Counting the bound states of a well between two plateaus

(a) A particle on the line has H = −d²/dx² + V with V = (1/2) tanh³x + 8 tanh²x − 9 tanh x (ħ²/2m = 1). How many levels E₀ < E₁ < … lie below the continuum? Also enclose the highest of them.
(b) As in (a), with V = tanh³x + 8 tanh²x − 9 tanh x.
(c) As in (a), with V = 2 tanh³x + 8 tanh²x − 9 tanh x.

Bounds are rounded outwards (lower ones down, upper ones up). Gaps and percentages come from the rounded numbers as printed.

(a) Put t = tanh x ∈ (−1, 1), so that t′ = 1 − t² and V = t³/2 + 8t² − 9t, which tends to 33/2 on the left and −1/2 on the right. The continuum starts at −1/2, which is also the min–max value of any level that doesn't exist.

The Rosen–Morse potential V₀ = 35t²/4 − 5t has levels eₙ = 35/4 − (5/2 − n)² − (25/4)/(5/2 − n)² while 5/2 − n > √10/2, and a continuum from 15/4. Since
  V − V₀ + 17/4 = t³/2 − 3t²/4 − 4t + 17/4 = (1 − t)[(t + 1)(3/4 − t/2) + 7/2] ≥ 0
min–max gives E₁ ≥ 15/4 − 17/4 = −1/2. So there is at most one level.

Take ψ = φ = e^(15x/8) (sech x)^(5/2), so that ψ′/φ = 15/8 − 5t/2. Averaging over the normalized φ², (n + 5)⟨tⁿ⁺¹⟩ = n⟨tⁿ⁻¹⟩ + (15/4)⟨tⁿ⟩, so ⟨t⟩ = 3/4, ⟨t²⟩ = 61/96 and ⟨t³⟩ = 71/128. Then
  kinetic = ⟨25t²/4 − 75t/8 + 225/64⟩ = 1525/384 − 225/32 + 225/64 = 175/384
  potential = ⟨t³/2 + 8t² − 9t⟩ = 71/256 + 61/12 − 27/4 = −1067/768
and E₀ ≤ 175/384 − 1067/768 = −239/256 < −0.93359. That is below −1/2, so the count is exactly one.

For real W(x), integrating ‖ψ′ + Wψ‖² by parts gives H = A†A + U, with A = d/dx + W and U = V + W′ − W². As A†A ≥ 0, E₀ ≥ inf U, and a number lies under U if the difference can be written with no negative term. With W = bt + a, U = t³/2 + (−b² − b + 8)t² − (2ab + 9)t + b − a², and inf U is largest near a = −1.76 and b = 2.42. For W = 29t/12 − 7/4,
  W′ = 29/12 − 29t²/12 and W² = 841t²/144 − 203t/24 + 49/16
  U = t³/2 − 37t²/144 − 13t/24 − 31/48
  U + 247/250 = t³/2 − 37t²/144 − 13t/24 + 2053/6000 = (t − 4/5)²(t/2 + 107/210) + (169/5040)(t − 9/13)² ≥ 0
so E₀ ≥ −247/250 = −0.988.

So −0.98800 ≤ E₀ ≤ −0.93359, a gap of 13% of its binding energy (0.434). Numerically (uncertified) E₀ ≈ −0.934458. On the same scale the lower bound misses it by 12%, and the upper by 0.20%.

(b) Put t = tanh x ∈ (−1, 1), so that t′ = 1 − t² and V = t³ + 8t² − 9t, which tends to 16 on the left and 0 on the right. The continuum starts at 0, which is also the min–max value of any level that doesn't exist.

The Rosen–Morse potential V₀ = 35t²/4 − 5t has levels eₙ = 35/4 − (5/2 − n)² − (25/4)/(5/2 − n)² while 5/2 − n > √10/2, and a continuum from 15/4. Since
  V − V₀ + 15/4 = t³ − 3t²/4 − 4t + 15/4 = (1 − t)[(1 − t)(t + 5/4) + 5/2] ≥ 0
min–max gives E₁ ≥ 15/4 − 15/4 = 0. So there is at most one level.

Take ψ = φ = e^(7x/4) (sech x)^(5/2), so that ψ′/φ = 7/4 − 5t/2. Averaging over the normalized φ², (n + 5)⟨tⁿ⁺¹⟩ = n⟨tⁿ⁻¹⟩ + (7/2)⟨tⁿ⟩, so ⟨t⟩ = 7/10, ⟨t²⟩ = 23/40 and ⟨t³⟩ = 39/80. Then
  kinetic = ⟨25t²/4 − 35t/4 + 49/16⟩ = 115/32 − 49/8 + 49/16 = 17/32
  potential = ⟨t³ + 8t² − 9t⟩ = 39/80 + 23/5 − 63/10 = −97/80
and E₀ ≤ 17/32 − 97/80 = −109/160 < −0.6812. That is below 0, so the count is exactly one.

With W = bt + a, U = t³ + (−b² − b + 8)t² − (2ab + 9)t + b − a², and inf U is largest near a = −1.65 and b = 2.45. For W = 29t/12 − 5/3,
  W′ = 29/12 − 29t²/12 and W² = 841t²/144 − 145t/18 + 25/9
  U = t³ − 37t²/144 − 17t/18 − 13/36
  U + 13/16 = t³ − 37t²/144 − 17t/18 + 65/144 = (t − 13/20)²(t + 269/260) + (79/9360)(t − 13/10)² ≥ 0
so E₀ ≥ −13/16 = −0.8125.

So −0.8125 ≤ E₀ ≤ −0.6812, a gap of 19% of its binding energy. Numerically (uncertified) E₀ ≈ −0.68321. On the same scale the lower bound misses it by 19%, and the upper by 0.29%.

(c) Put t = tanh x ∈ (−1, 1), so that t′ = 1 − t² and V = 2t³ + 8t² − 9t, which tends to 15 on the left and 1 on the right. The continuum starts at 1, which is also the min–max value of any level that doesn't exist.

The Rosen–Morse potential V₀ = 165t²/16 − 55t/8 has levels eₙ = 165/16 − (11/4 − n)² − (3025/256)/(11/4 − n)² while 11/4 − n > √55/4, and a continuum from 55/16. Since
  V − V₀ + 39/16 = 2t³ − 37t²/16 − 17t/8 + 39/16 = (1 − t)[(t + 1)(37/16 − 2t) + 1/8] ≥ 0
min–max gives E₁ ≥ 55/16 − 39/16 = 1. So there is at most one level.

Take ψ = φ = e^(7x/4) (sech x)^(11/4), so that ψ′/φ = 7/4 − 11t/4. Averaging over the normalized φ², (n + 11/2)⟨tⁿ⁺¹⟩ = n⟨tⁿ⁻¹⟩ + (7/2)⟨tⁿ⟩, so ⟨t⟩ = 7/11, ⟨t²⟩ = 71/143 and ⟨t³⟩ = 287/715. Then
  kinetic = ⟨121t²/16 − 77t/8 + 49/16⟩ = 781/208 − 49/8 + 49/16 = 9/13
  potential = ⟨2t³ + 8t² − 9t⟩ = 574/715 + 568/143 − 63/11 = −681/715
and E₀ ≤ 9/13 − 681/715 = −186/715 < −0.26. That is below 1, so the count is exactly one.

With W = bt + a, U = 2t³ + (−b² − b + 8)t² − (2ab + 9)t + b − a², and inf U is largest near a = −1.46 and b = 2.48. For W = 12t/5 − 7/5,
  W′ = 12/5 − 12t²/5 and W² = 144t²/25 − 168t/25 + 49/25
  U = 2t³ − 4t²/25 − 57t/25 + 11/25
  U + 9/16 = 2t³ − 4t²/25 − 57t/25 + 401/400 = (t − 13/20)²(2t + 751/344) + (2209/8600)(t − 105/188)² ≥ 0
so E₀ ≥ −9/16 > −0.57.

So −0.57 ≤ E₀ ≤ −0.26, a gap of 24% of its binding energy (1.27). Numerically (uncertified) E₀ ≈ −0.266. On the same scale the lower bound misses it by 24%, and the upper by 0.47%.